The monomer–dimer gas on the medial martini lattice

The infinite medial martini lattice has sites A to F in each cell (r₁,r₂). The bonds are A–B, A–C, A–E(1,−1), A–F(0,−1), B–C, B–D, B–E, C–D, C–F, D–E, D–F, E–F(−1,0) and their translates, where a bare letter means cell 0. Dimers cover bonds, no two sharing a site, with activity z = 1. Bound the pressure p = lim (ln Z)/N per site.

Bounds are rounded outwards (lower ones down, upper ones up). Gaps and percentages come from the printed numbers.

By Heilmann–Lieb the matching polynomial's roots are real, with squares x ≤ 4(4 − 1) = 12. So p is the mean of g(x) = ½ ln(1 + x), whose derivatives alternate in sign. By Godsil, ⟨xᵏ⟩ counts closed walks of length 2k on the tree of self-avoiding paths.

From A, E or F, the paths of 1, 2, … steps number 4, 12, 32, 82, 198, and the closed walks of 2, 4, … steps 4, 4² + 4×3 = 28, 4³ + 2×4×12 + 4×3² + 32 = 228, then 1990 and 18060.
From B, C or D, the paths of 1, 2, … steps number 4, 12, 30, 76, 202, and the closed walks of 2, 4, … steps 4, 4² + 4×3 = 28, 4³ + 2×4×12 + 4×3² + 30 = 226, then 1946 and 17408.
With five rings of 3 bonds per cell, the mean first departs from that on the tree of all non-reversing paths at k = 3: 232 − 6×5/6 = 227.

For k = 0, 1, …, the moments mₖ = ⟨xᵏ⟩ begin 1, 4, 28, 227, 1968, 17734, 163921, 1543014. The means of (12 − x)xᵏ begin 8, 20, 109, 756, 5882, 48887.

A Gauss, Radau or Lobatto rule replaces the spectrum by a few weighted nodes with the same moments up to order K, fixing none, one or both ends of x's range as nodes. The others are the roots of a polynomial that is orthogonal under the weight which vanishes at those ends. The rule integrates a Hermite interpolant of g, whose remainder has one sign, so rules with a node at 0 give lower bounds and the others upper bounds.
K = 1: Lobatto gives (2/3) g(0) + (1/3) g(12), so p ≥ 0.427.
   Gauss gives g(4), so p ≤ 0.805.
K = 2: Radau gives (3/7) g(0) + (4/7) g(7), so p ≥ 0.594.
   Radau gives (16/19) g(5/2) + (3/19) g(12) ≈ 0.5275 + 0.2025, so p ≤ 0.730.
K = 3: Lobatto gives (118/327) g(0) + 0.5603 g(109/20) + (31/393) g(12) ≈ 0 + 0.522 + 0.101, so p ≥ 0.623.
   Gauss, from the roots of 12x² − 115x + 124, gives 0.6114 g(1.238) + 0.3886 g(8.345) ≈ 0.2463 + 0.4342, so p ≤ 0.681.
K = 4: Radau, from the roots of 124x² − 1516x + 3575, gives (983/3575) g(0) + 0.4365 g(3.191) + 0.28858 g(9.0347) ≈ 0 + 0.3127 + 0.3327, so p ≥ 0.645.
   Radau, from the roots of 472x² − 3868x + 3239, gives 0.54537 g(0.9468) + 0.41498 g(7.248) + 0.039651 g(12) ≈ 0.182 + 0.438 + 0.051, so p ≤ 0.671.
K = 5: Lobatto, from the roots of 3239x² − 35236x + 69602, gives 0.2456 g(0) + 0.40835 g(2.594) + 0.32612 g(8.285) + 0.019918 g(12) ≈ 0 + 0.261 + 0.363 + 0.026, so p ≥ 0.650.
   Gauss, from the roots of 983x³ − 14636x² + 53430x − 27053, gives 0.44259 g(0.6014) + 0.33276 g(4.847) + 0.22465 g(9.440) ≈ 0.1042 + 0.2938 + 0.2635, so p ≤ 0.662.
K = 6: Radau, from the roots of 27053x³ − 477060x² + 2378386x − 2885623, gives 0.2040 g(0) + 0.3497 g(1.792) + 0.26816 g(6.1276) + 0.1781 g(9.715) ≈ 0 + 0.1795 + 0.2633 + 0.2112, so p ≥ 0.6540.
   Radau, from the roots of 205147x³ − 2771772x² + 8833982x − 3705953, gives 0.4044 g(0.4930) + 0.3203 g(4.117) + 0.2651 g(8.902) + 0.01021 g(12) ≈ 0.0810 + 0.2615 + 0.3039 + 0.0131, so p ≤ 0.6595.

Gaps are relative to the last row's midpoint, p ≈ 0.656, and some odd K are skipped.
K | p ≥ | p ≤ | gap/p
6 | 0.6540 | 0.6595 | 0.84%
7 | 0.6549 | 0.6576 | 0.41%
8 | 0.6558 | 0.6572 | 0.21%
10 | 0.65626 | 0.65658 | 0.049%
12 | 0.656372 | 0.656450 | 0.012%
14 | 0.656397 | 0.656418 | 0.0032%
16 | 0.6564040 | 0.6564094 | 0.00082%
These rules and 16 exact moments took 0.9 s. The Mayer series begins 2 − 7 + 227/6 − 246 ≈ −213.2, with growing terms. Over a range of z, K = 8 gives:
z | p ≥ | p ≤
1/4 | 0.299044 | 0.299053
1/2 | 0.45762 | 0.45777
1 | 0.6558 | 0.6572
2 | 0.8871 | 0.8933
4 | 1.142 | 1.162
10 | 1.502 | 1.558

The covered share of the sites is ρ = ⟨zx/(1 + zx)⟩. Its derivatives in x alternate too, and the rules without the top node are Padé approximants. These are the first few.
ρ ≤ 4z/(1 + 4z) = 0.8000
ρ ≥ 4z/(1 + 7z) = 0.5000
ρ ≤ (48z + 124z²)/(12 + 115z + 124z²) ≤ 0.6853
ρ ≥ (496z + 2592z²)/(124 + 1516z + 3575z²) ≥ 0.5921
ρ ≤ (3932z + 31020z² + 27053z³)/(983 + 14636z + 53430z² + 27053z³) ≤ 0.6452
K = 16 gives 0.626543 ≤ ρ ≤ 0.626597. The Bethe approximation, which ignores rings, gives p ≈ 0.6614, and that lies 0.76% of p above the upper bound. As z → ∞, the upper rule for ½⟨ln x⟩ puts the entropy of close-packed dimers at most 0.2959 per site, where the Brègman–Kahn–Lovász bound ln(4!)/8 is 0.3973.